Bounding H² instead of H: five Pauli strings on two qubits

Each site has a spin ½ with Pauli matrices X, Y, Z, and a string is a product of these. Enclose the lowest eigenvalue E₀ of
  (a) H = −Y₁ − X₁X₂ − Z₁X₂ − 2X₁Z₂ + 3X₁Y₂
  (b) H = 2Y₁ + 2X₁X₂ + Z₁X₂ − X₁Z₂ + 2X₁Y₂
  (c) H = −Y₁ + 2X₁X₂ + 3Z₁X₂ + X₁Z₂ − 2X₁Y₂
  (d) H = Y₁ − X₁X₂ − Z₁X₂ + 2X₁Z₂ − X₁Y₂

Bounds are rounded outwards (lower ones down, upper ones up). Percentages come from the rounded numbers as printed.

(a) A sum Σ aP of mutually anticommuting strings squares to Σ a², so it is at least −√(Σ a²). Splitting the terms into such groups,
  −Y₁ − X₁X₂ − 2X₁Z₂ + 3X₁Y₂ ≥ −√(1 + 1 + 4 + 9) = −√15
  −Z₁X₂ ≥ −1
and E₀ ≥ −1 − √15 ≥ −4.8730.

In H², only commuting pairs leave cross terms:
  2(−Z₁X₂)(−2X₁Z₂) = 4Y₁Y₂
  2(−Z₁X₂)(3X₁Y₂) = 6Y₁Z₂
So H² = 16 + 4Y₁Y₂ + 6Y₁Z₂.

Grouping again,
  6Y₁Z₂ + 4Y₁Y₂ ≤ √(36 + 16) = 2√13
Thus H² ≤ 16 + 2√13 and E₀ ≥ −4.8178.

For an upper bound, take the state (unnormalized, with Z = 1 on ↑):
  (2 − 4i)|↑↑⟩ + (3 − 3i)|↑↓⟩ + 5|↓↑⟩ − 4|↓↓⟩ on sites 1 and 2, with ⟨Y₁⟩ = 16/79, ⟨X₁X₂⟩ = 14/79, ⟨X₁Y₂⟩ = −62/79, ⟨X₁Z₂⟩ = 44/79, ⟨Z₁X₂⟩ = 76/79
This gives ⟨H⟩ = −16/79 − 14/79 − 76/79 − 2·(44/79) + 3·(−62/79) = −380/79 ≤ −4.8101.

Hence −4.8178 ≤ E₀ ≤ −4.8101, a gap of 0.16% of the trial energy's depth below the spectrum's mean (at 0). Numerically (uncertified) E₀ ≈ −4.81779, so the upper bound has over 99% of the slack.

(b) Grouping the terms,
  2Y₁ + 2X₁X₂ − X₁Z₂ + 2X₁Y₂ ≥ −√(4 + 4 + 1 + 4) = −√13
  Z₁X₂ ≥ −1
and E₀ ≥ −1 − √13 ≥ −4.6056.

The cross terms are
  2(Z₁X₂)(−X₁Z₂) = −2Y₁Y₂
  2(Z₁X₂)(2X₁Y₂) = −4Y₁Z₂
So H² = 14 − 2Y₁Y₂ − 4Y₁Z₂.

Grouping again,
  −4Y₁Z₂ − 2Y₁Y₂ ≤ √(16 + 4) = 2√5
Thus H² ≤ 14 + 2√5 and E₀ ≥ −4.298.

For an upper bound, take the state:
  (1 + 5i)|↑↑⟩ + (−3 − 2i)|↑↓⟩ + 6|↓↑⟩ + (3 − i)|↓↓⟩ on sites 1 and 2, with ⟨Y₁⟩ = −42/85, ⟨X₁X₂⟩ = −8/17, ⟨X₁Y₂⟩ = −56/85, ⟨X₁Z₂⟩ = 26/85, ⟨Z₁X₂⟩ = −62/85
This gives ⟨H⟩ = 2·(−42/85) + 2·(−8/17) − 62/85 − 26/85 + 2·(−56/85) = −364/85 ≤ −4.2823.

Hence −4.298 ≤ E₀ ≤ −4.2823, a gap of 0.37% of the trial energy's depth below the spectrum's mean (at 0). Numerically E₀ ≈ −4.2979, so the upper bound has over 99% of the slack.

(c) Grouping the terms,
  −Y₁ + 2X₁X₂ + 3Z₁X₂ ≥ −√(1 + 4 + 9) = −√14
  X₁Z₂ − 2X₁Y₂ ≥ −√(1 + 4) = −√5
and E₀ ≥ −√5 − √14 ≥ −5.9778.

The cross terms are
  2(3Z₁X₂)(X₁Z₂) = 6Y₁Y₂
  2(3Z₁X₂)(−2X₁Y₂) = 12Y₁Z₂
So H² = 19 + 6Y₁Y₂ + 12Y₁Z₂.

Grouping again,
  12Y₁Z₂ + 6Y₁Y₂ ≤ √(144 + 36) = 6√5
Thus H² ≤ 19 + 6√5 and E₀ ≥ −5.6936.

For an upper bound, take the state:
  6|↑↑⟩ + (−4 − i)|↑↓⟩ + (−2 + 5i)|↓↑⟩ + (−4 + 4i)|↓↓⟩ on sites 1 and 2, with ⟨Y₁⟩ = 10/57, ⟨X₁X₂⟩ = −7/19, ⟨X₁Y₂⟩ = 46/57, ⟨X₁Z₂⟩ = −8/19, ⟨Z₁X₂⟩ = −52/57
This gives ⟨H⟩ = −10/57 + 2·(−7/19) + 3·(−52/57) − 8/19 − 2·(46/57) = −108/19 ≤ −5.6842.

Hence −5.6936 ≤ E₀ ≤ −5.6842, a gap of 0.17% of the trial energy's depth below the spectrum's mean (at 0). Numerically E₀ ≈ −5.69354, so the upper bound has over 99% of the slack.

(d) Grouping the terms,
  Y₁ − X₁X₂ + 2X₁Z₂ − X₁Y₂ ≥ −√(1 + 1 + 4 + 1) = −√7
  −Z₁X₂ ≥ −1
and E₀ ≥ −1 − √7 ≥ −3.6458.

The cross terms are
  2(−Z₁X₂)(2X₁Z₂) = −4Y₁Y₂
  2(−Z₁X₂)(−X₁Y₂) = −2Y₁Z₂
So H² = 8 − 4Y₁Y₂ − 2Y₁Z₂.

Grouping again,
  −2Y₁Z₂ − 4Y₁Y₂ ≤ √(4 + 16) = 2√5
Thus H² ≤ 8 + 2√5 and E₀ ≥ −3.5316.

For an upper bound, take the state:
  7|↑↑⟩ + (5 + i)|↑↓⟩ + (−4 − 4i)|↓↑⟩ + (6 + 2i)|↓↓⟩ on sites 1 and 2, with ⟨Y₁⟩ = −16/49, ⟨X₁X₂⟩ = 12/49, ⟨X₁Y₂⟩ = 20/49, ⟨X₁Z₂⟩ = −40/49, ⟨Z₁X₂⟩ = 134/147
This gives ⟨H⟩ = −16/49 − 12/49 − 134/147 + 2·(−40/49) − 20/49 = −74/21 ≤ −3.5238.

Hence −3.5316 ≤ E₀ ≤ −3.5238, a gap of 0.22% of the trial energy's depth below the spectrum's mean (at 0). Numerically E₀ ≈ −3.53159, so the upper bound has over 99% of the slack.